Beyond T2 with three-electron density matrices: H₂CAsH, (6e, 6o)

The model geometry is planar Cs, with these bond lengths in Å: C–As 1.78; C–H1 1.09; C–H2 1.09; As–H3 1.53. Angles: H1–C–As 120°, H2–C–As 125°, H3–As–C 96°. Dihedral: H1–C–As–H3 180°. H is the Coulomb Hamiltonian of 6 electrons in the 6 natural orbitals of a ¹A′ CASSCF/cc-pVDZ solution, with 18 inner orbitals (14 a′, 4 a″) kept full. This finite model is defined by its integrals in double precision, and its lower bounds say nothing about the continuum.

Orbitals (Cs labels; main atomic weights):
1 (a′): σ(C–H2); H2 1s 41%, C 2p 34%
2 (a′): σ(C–As); C 2p 43%, As 4p 42%
3 (a″): π(C–As); As 4p 51%, C 2p 48%
4 (a″): π*(C–As); C 2p 51%, As 4p 48%
5 (a′): σ*(C–As); As 4p 44%, C 2s 21%, C 2p 19%
6 (a′): σ*(C–H2); H2 1s 52%, C 2p 31%

The determinant Φ with occupations |222000⟩ lies at −2273.7325 hartree. E is H's lowest singlet eigenvalue, in millihartree (mEh) from there, and −E will be called the correlation energy. How much of the gap that the two-electron conditions leave do the four three-electron conditions close, and which of them matter?

Energy bounds are rounded outwards (lower ones down, upper ones up). The gaps and percentages that follow come from the printed numbers.

⟨H⟩ is linear in the one- and two-electron density matrices (the moments), so its minimum under conditions that every state obeys is a lower bound, here certified in interval arithmetic. The minimizing moments are called the optimum. With annihilators a, occupations n = a†a and their total N, ⟨B†B⟩ ≥ 0 for any linear combination B of monomials aa (D), a†a† (Q) or a†a (G). For aaa (T1) or a†aa (T2), the three-electron terms cancel in ⟨B†B + BB†⟩ ≥ 0. The moments are spin-invariant, and obey the sum rules ⟨X(N − 6)⟩ = ⟨XS_z⟩ = 0 for X = 1 or a†a.

Full CI (95 ¹A′ functions) gives a state Ψ with the leading weights |222000⟩ 0.926, |220200⟩ 0.042, |211110⟩ 0.012, |022002⟩ 0.0053, |202020⟩ 0.0045, |121101⟩ 0.0021. Ψ proves E ≤ −80.5370 and is numerically exact, so a lower bound's gap to that is its own slack. With two-electron moments alone:
conditions | E ≥ | gap | gap over −E | seconds
DQG | −86.21 | 5.673 | 7.0% | 0.1
DQG+T1 | −81.897 | 1.360 | 1.7% | 0.2
DQG+T1+T2 | −80.787 | 0.250 | 0.31% | 0.6

T1 and T2 each ask only that a sum of two squares be positive. With three-electron moments as further unknowns, each square can be held positive alone: ⟨B†B⟩ ≥ 0 for B of type aaa (D3) and a†a†a† (Q3), which add up to T1, and a†aa (E3) and a†a†a (F3), which add up to T2. The sum rules, now also with X = a†a†aa, tie the 20 electron triples to the 15 pairs. The unknowns grow from 204 to 1,579, and the new conditions are matrices of these sizes, by spatial symmetry.
operators | a′ | a″
D3, Q3, spin 1/2 | 36 | 34
D3, Q3, spin 3/2 | 8 | 12
E3, F3, spin 1/2 | 112 | 104
E3, F3, spin 3/2 | 44 | 46

Each line below adds some of them to DQG+T1+T2. An eigenvalue is the least value of a condition's mean square over B with coefficients of norm 1, and the last column has those below −10⁻⁵ of the conditions left out, at the optimum found. That optimum is uncertified. Its three-electron moments do not enter ⟨H⟩ and need not be unique, so one violated inequality can sometimes be mended at no cost, even where the whole condition cannot.
added | E ≥ | gap over −E | share of the DQG+T1+T2 gap closed | seconds | eigenvalues
D3 and Q3 | −80.787 | 0.31% | 0% | 5.5 | E3 −0.0028, F3 −0.0030
E3 | −80.5569 | 0.025% | 92% | 5.9 | Q3 −0.00010, F3 −0.00018
F3 | −80.5599 | 0.028% | 91% | 5.8 | D3 −0.00012, E3 −0.00019
E3 and F3 | −80.5412 | 0.0052% | 98% | 7.1 | –
all four | −80.5411 | 0.0051% | 98% | 7.0 | –

With D3 and Q3, the optimum violates F3, for example on orbitals 1 [σ(C–H2)], 3 [π(C–As)] and 4 [π*(C–As)]. Take B₁ = a†₁↑a†₄↑a₃↓ and B₂ = a†₁↑a†₃↑a₄↓.
rounded mean of | Ψ | optimum
B₁†B₁ = (1−n₁↑)n₃↓(1−n₄↑) = n₃↓ − n₁↑n₃↓ − n₃↓n₄↑ + n₁↑n₃↓n₄↑ | 0.00779 | 0.00795
B₂†B₂ = (1−n₁↑)(1−n₃↑)n₄↓ | 0.00052 | 0.00039
B₁†B₂ = −(1−n₁↑)a†₃↑a†₃↓a₄↓a₄↑ | 0.00191 | 0.00187
In the last column the cross term's size exceeds the Cauchy–Schwarz limit √(0.00795×0.00039) = 0.00176. For B = B₁ − 4B₂, ⟨B†B⟩ = 0.00795 + 16×0.00039 − 8×0.00187 = −0.00077, against 0.00083 in Ψ. T2 lets this pass, because the optimum's ⟨BB†⟩ is about 13, which makes up for it. Imposing this 2×2 block alone gains next to nothing.

The optima can be compared with Ψ. In this selection, n with no arrow counts both spins, and S is an orbital's spin.
rounded mean of | Ψ | all four | DQG+T1+T2 | DQG
n₁ | 1.980 | 1.980 | 1.979 | 1.976
n₂ | 1.972 | 1.972 | 1.971 | 1.969
n₃ | 1.897 | 1.897 | 1.897 | 1.887
n₄ | 0.104 | 0.104 | 0.104 | 0.114
n₅ | 0.028 | 0.028 | 0.029 | 0.031
n₆ | 0.020 | 0.020 | 0.020 | 0.023
a†₄↑a†₄↓a₃↓a₃↑ | −0.201 | −0.201 | −0.201 | −0.210
a†₆↑a†₆↓a₁↓a₁↑ | −0.075 | −0.075 | −0.075 | −0.082
a†₅↑a†₅↓a₂↓a₂↑ | −0.071 | −0.071 | −0.072 | −0.075
S₃·S₄ | −0.008 | −0.008 | −0.008 | −0.006
S₂·S₅ | −0.008 | −0.008 | −0.008 | −0.009

So −80.5411 ≤ E ≤ −80.5370. The three-electron conditions divide the gap by about 0.250/0.0041 = 61, for 12 times the run time.